A semiclassical series with a proved remainder for a deep well in hyperbolic space

(a) A particle in three-dimensional hyperbolic space of curvature −1 has H = −∇² + V with V = g²F² and F = (cosh²r + 3 sech²r) tanh r (ħ²/2m = 1), where r is the distance from a fixed point. E₀ is its lowest energy. Enclose E₀ for every g > 0.
(b) As in (a), with F = (4 cosh²r + 3 sech²r) tanh r.

Bounds are rounded outwards (lower ones down, upper ones up). Percentage gaps come from the rounded numbers as printed.

(a) The ground state has no node, so work among radial states. Here ∇²ψ = ψ″ + 2ψ′ coth r, with weight sinh²r. Put y = sech²r ∈ (0, 1], so that y′ = −2y tanh r, tanh²r = 1 − y.

If exp(−∫W) decays, E₀ lies between the extremes of the local energy U = V + div W − W², where div W = W′ + 2W coth r. With W = gF + W₁, U = g(div F − 2FW₁) + A, where A = div W₁ − W₁². F grows while the corrections stay bounded, so the decay is assured.

Here div F = 4/y − 1 + 9y², which is 12 where F = 0. W₁ = −((3y − 1)(4 + 3y)/(2(1 + 3y²))) tanh r makes the bracket equal to that everywhere, and A = 3y(32 + 15y − 177y² + 9y³ + 9y⁴)/(4(1 + 3y²)²). Now
  (1 + 3y²)²(A + 21/4) = 21/4 + 24y + 171y²/4 − 531y³/4 + 54y⁴ + 27y⁵/4 = (1 − y)[y²(1 − y)(135/2 + 27y/4) + 9y²/2 + 117y/4 + 21/4] ≥ 0
  (1 + 3y²)²(11/3 − A) = 11/3 − 24y + 43y²/4 + 531y³/4 + 105y⁴/4 − 27y⁵/4 = y(y − 1/4)²[y(183/8 − 27y/4) + 9255/64] + (653/8)(y − 1/5)² + (241/600 − 1987y/5120) ≥ 0
so 12g − 21/4 ≤ E₀ ≤ 12g + 11/3.

At three couplings, the last bounds on E₀ and their gap as a share of the energy itself are
g | lower | upper | numerical (uncertified) | gap
2 | 18.7 | 27.7 | 20.2 | 45%
8 | 90.7 | 99.7 | 90.9 | 9.9%
32 | 378.7 | 387.7 | 378.8 | 2.4%

(b) Here div F = 16/y − 4 + 9y², which is 21 where F = 0. W₁ = −((−16 + 9y + 9y²)/(2(4 + 3y²))) tanh r makes the bracket equal to that everywhere, and A = 3y(224 + 141y − 411y² + 9y³ + 9y⁴)/(4(4 + 3y²)²). Now
  (4 + 3y²)²(A + 1/2) = 8 + 168y + 471y²/4 − 1233y³/4 + 45y⁴/4 + 27y⁵/4 = y(1 − y)[y(1 − y)(99/4 + 27y/4) + 531y/2 + 345/2] + (8 − 9y/2) ≥ 0
  (4 + 3y²)²(27/8 − A) = 54 − 168y − 99y²/4 + 1233y³/4 + 189y⁴/8 − 27y⁵/4 = y(y − 1/2)²[y(135/8 − 27y/4) + 5229/16] + (9531/32)(y − 5/12)² + (1173/512 − 3y/2) ≥ 0
so 21g − 1/2 ≤ E₀ ≤ 21g + 27/8.

At three couplings, the last bounds on E₀ and their gap as a share of the energy itself are
g | lower | upper | numerical (uncertified) | gap
1/2 | 10.0 | 13.9 | 12.3 | 32%
2 | 41.5 | 45.4 | 42.5 | 9.2%
8 | 167.5 | 171.4 | 167.8 | 2.3%